Certified correlations of the spin-1 XXZ chain with single-ion anisotropy and a field along z

Each site n ∈ ℤ has a spin Sₙ of length 1 (ħ = 1), and

H = Σₙ [SˣₙSˣₙ₊₁ + SʸₙSʸₙ₊₁ + 2 SᶻₙSᶻₙ₊₁ + 0.5 (Sᶻₙ)² − Sᶻₙ].

Bound the mean of O = SᶻₙSᶻₙ₊₂, averaged over n, in every ground state, and then other correlations.

Bounds, including those on probabilities, are rounded outwards (lower ones down, upper ones up). Widths and probabilities come from the printed bounds.

The spectrum of O runs from −1 to 1. A matrix-product state of bond dimension χ = 48 has energy at most U = −1.7088 per site. A ground state of H is a trial state for H + tΣₙO, so if that operator's energy is at least L(t), then t⟨O⟩ ≥ L(t) − U.

For t = 0.25, that operator is the sum of the translates of

K = 0.5 (Sˣ₁Sˣ₂ + Sʸ₁Sʸ₂) + 0.5 (Sˣ₂Sˣ₃ + Sʸ₂Sʸ₃) + Sᶻ₁Sᶻ₂ + Sᶻ₂Sᶻ₃ + 0.14 (Sᶻ₁)² + 0.22 (Sᶻ₂)² + 0.14 (Sᶻ₃)² − 0.22 Sᶻ₁ − 0.56 Sᶻ₂ − 0.22 Sᶻ₃ + 0.25 Sᶻ₁Sᶻ₃.

The lowest sectors of K begin at −1.6615 for total Sᶻ = −1, −1.655 for 0 and −1.638 for 1. So ⟨O⟩ ≥ (−1.662 + 1.7088)/0.25 ≥ 0.187.

For t = −2, take

K = 0.5 (Sˣ₁Sˣ₂ + Sʸ₁Sʸ₂) + 0.5 (Sˣ₂Sˣ₃ + Sʸ₂Sʸ₃) + Sᶻ₁Sᶻ₂ + Sᶻ₂Sᶻ₃ + 1.5 (Sᶻ₁)² − 2.5 (Sᶻ₂)² + 1.5 (Sᶻ₃)² − 0.25 Sᶻ₁ − 0.5 Sᶻ₂ − 0.25 Sᶻ₃ − 2 Sᶻ₁Sᶻ₃.

The lowest sectors of K begin at −3.600 for total Sᶻ = −1, −2.566 for 0 and −3.6241 for 1. The lowest is a root of 8λ⁴ + 26λ³ − 75λ² − 166λ + 241. So ⟨O⟩ ≤ (−3.625 + 1.7088)/(−2) ≤ 0.959.

Averaged over translations, any state's density matrix on S₁…S₅ has equal marginals on its first and last four spins. Minimizing the energy over all such matrices, at round values of t picked with hindsight from the optimization below, gives:

t | L(t) | ⟨O⟩
−1 | −2.614 | ≤ 0.906
−0.5 | −2.150 | ≤ 0.883
−0.2 | −1.8860 | ≤ 0.886
0.1 | −1.6482 | ≥ 0.606
0.2 | −1.5804 | ≥ 0.642
0.5 | −1.466 | ≥ 0.485

With t optimized for each side, and shown rounded, the interval closes as follows. Each row rests on separate certificates, which are not printed. Widths are fractions of the operator's spectral range.

cluster | L(0) | best t (lower, upper) | ⟨O⟩ | width | time
S₁S₂S₃ | −1.784 | 0.3038, −1.34 | 0.345 to 0.947 | 30% | 0.07 s
S₁…S₄ | −1.769 | 0.39, −0.78 | 0.427 to 0.914 | 24% | 0.1 s
S₁…S₅ | −1.723 | 0.192, −0.33 | 0.642 to 0.878 | 12% | 0.6 s

Without any U, S₁…S₅ allows −1 to 1; with U = −1.49999 (χ = 1), 0.071 to 1; with U = −1.7021 (χ = 2), 0.610 to 0.895.

The same method bounds other means. The last two columns, from the density matrix that gives L(0) and from the trial state, are uncertified.

operator | spectral range | proved on S₁…S₅ | width | at L(0) | trial state
SˣₙSˣₙ₊₁ + SʸₙSʸₙ₊₁ | 2.828 | −0.649 to −0.361 | 10% | −0.501 | −0.438
SᶻₙSᶻₙ₊₁ | 2 | −0.909 to −0.736 | 8.7% | −0.834 | −0.863
(Sᶻₙ)² | 1 | 0.826 to 0.941 | 12% | 0.892 | 0.911
Sᶻₙ | 2 | −0.005 to 0.013 | 0.90% | 0.0002 | 0.000
SᶻₙSᶻₙ₊₂ | 2 | 0.642 to 0.878 | 12% | 0.775 | 0.814
SˣₙSˣₙ₊₂ + SʸₙSʸₙ₊₂ | 2.828 | 0.058 to 0.259 | 7.1% | 0.139 | 0.102
SᶻₙSᶻₙ₊₃ | 2 | −0.878 to −0.640 | 12% | −0.775 | −0.809
SˣₙSˣₙ₊₃ + SʸₙSʸₙ₊₃ | 2.828 | −0.289 to 0.039 | 12% | −0.104 | −0.045

These averages over n have consequences. The spin Sₙ has z component 0 with mean probability 5.9 to 17.4%. The signs of ⟨Sᶻₙ⟩ and ⟨SˣₙSˣₙ₊₃ + SʸₙSʸₙ₊₃⟩ stay open.